Bounds from concavity in the attractive Hubbard model on a chain with four-rings and five sites per cell at n = 4/5

Spin-½ electrons move on an infinite one-dimensional lattice with sites A, B, C, D and E in each cell. Each cell's bonds, with the far end's cell offset in brackets, are of three types:
  α: A–C, B–C
  β: A–E, B–E
  γ: C–D, C–D(1)
Coordination numbers are 2 for A, B, D and E, and 4 for C.

  H = −Σ_bonds t T_ij + Σ_sites U d_i,

with T_ij = Σ_σ (c†_iσ c_jσ + h.c.), n_i = n_i↑ + n_i↓ and d_i = n_i↑ n_i↓. Here t = 1 and U = −3. There are n = 4/5 electrons per site, or 4 per cell, and e is the ground-state energy per site. What do energy bounds at other values of U prove about w = ⟨∂H/∂U⟩ per site, in any ground state at U = −3?

Bounds on e and w are rounded outwards (lower ones down, upper ones up). Gaps come from the printed numbers.

Here w = 0.4⟨d_i on A and B⟩ + 0.2⟨d_i on C⟩ + 0.2⟨d_i on D⟩ + 0.2⟨d_i on E⟩, averaged over equivalent terms. The ground state at U = −3 is a trial state at any other U, so e(U) ≤ e(−3) + (U + 3)w. A lower bound at a larger U therefore limits w from below, and one at a smaller U from above.

Lower bounds come from Anderson's argument. In a symmetry-averaged state equivalent terms have equal means, so one cell of H − μ Σ n_i has the same mean as any cluster operator h with the same total coefficient for each type of term. That mean is at least the lowest level of h over all particle numbers. The equivalent sites are A ~ B. The coefficients are optimized on the sites A0 C0 D0 E0, and then on C0 A1 B1 C1 D1 E1 C2 D2, there with T_ij and S_i·S_j allowed on further pairs (S_i the spin at i), in 5 s a point. Sites are named by position, so B1 is site B of cell 1. Upper bounds are from matrix-product states of bond dimension up to 56. The gap between the two is given relative to the energy that the upper bound gains over uncorrelated sites, filled at random so as to minimize just the on-site terms.

At U = −3, with sites numbered from 1 as listed, the coefficients on four sites, at μ = −2.235, round to
  h = −2 T_12 − 2 T_14 − 2 T_23 − 6 d_1 − 3 d_2 − 3 d_3 − 3 d_4 + 4.47 n_1 + 2.235 n_2 + 2.235 n_3 + 2.235 n_4.
With 0, 1, 2, … electrons the lowest levels are about 0.00, −0.44, −2.349, −1.58, −2.350, 0.02, 1.06, 5.12, 7.35. The proved minimum gives e ≥ [−2.3497 − 2.235 × 4]/5 ≥ −2.2580.

At U = −6, the coefficients on four sites, at μ = −3.51, round to
  h = −2 T_12 − 2 T_14 − 2 T_23 − 12 d_1 − 6 d_2 − 6 d_3 − 6 d_4 + 7.02 n_1 + 3.51 n_2 + 3.51 n_3 + 3.51 n_4.
The levels are about 0.00, 1.01, −1.636, 0.27, −1.637, 1.31, 0.80, 4.96, 5.10. The proved minimum gives e ≥ [−1.6372 − 3.51 × 4]/5 ≥ −3.1355.

The table's other lower bounds, including all those on 8 sites, come from separate certificates that are not shown. Unless stated otherwise, what follows uses the better lower bound in each row.
U | lower bound, 4 sites | lower bound, 8 sites | upper bound | uncorrelated sites | gap
−12 | −5.2300 | −5.0500 | – | – | –
−9 | −4.1468 | −3.9244 | – | – | –
−6 | −3.1355 | −2.8563 | −2.8474 | −2.4000 | 2.0%
−4.5 | −2.6749 | −2.3657 | – | – | –
−3 | −2.2580 | −1.9258 | −1.9000 | −1.2000 | 3.7%
−2.25 | −2.0696 | −1.7304 | – | – | –
−1.5 | −1.8961 | −1.5532 | −1.5187 | −0.6000 | 3.8%
−0.75 | −1.7381 | −1.3946 | – | – | –
0 | −1.5958 | −1.2543 | – | – | –

The chords from U = −3 are:
  to −12: w ≤ (−1.9000 + 5.0500)/9 ≤ 0.350
  to −9: w ≤ (−1.9000 + 3.9244)/6 ≤ 0.338
  to −6: w ≤ (−1.9000 + 2.8563)/3 ≤ 0.319
  to −4.5: w ≤ (−1.9000 + 2.3657)/1.5 ≤ 0.311
  to −2.25: w ≥ (−1.7304 + 1.9000)/0.75 ≥ 0.226
  to −1.5: w ≥ (−1.5532 + 1.9000)/1.5 ≥ 0.231
  to −0.75: w ≥ (−1.3946 + 1.9000)/2.25 ≥ 0.224
  to 0: w ≥ (−1.2543 + 1.9000)/3 ≥ 0.215
So 0.231 ≤ w ≤ 0.311, from U = −1.5 and −4.5. The trial state has 0.280 (uncertified). With four sites the range is 0.101 to 0.370. The short chord to −2.25 is not the best, and over so small a step the gap 0.0258 amounts to 0.034 in w.

At U = −6 the best chords go to −4.5 and −9: w ≥ (−2.3657 + 2.8474)/1.5 ≥ 0.321 and w ≤ (−2.8474 + 3.9244)/3 ≤ 0.359, against 0.343 in the trial state.
At U = −1.5 the best chords go to 0 and −3: w ≥ (−1.2543 + 1.5187)/1.5 ≥ 0.176 and w ≤ (−1.5187 + 1.9258)/1.5 ≤ 0.272, against 0.228 in the trial state.
Thus w falls by at least 0.049 from U = −6 to −1.5. Concavity also fills in the table: e(−2.625) is at least the average of −1.9258 and −1.7304, so at least −1.8281, and at most −1.9000 + 0.375 × (0.311) ≤ −1.7833.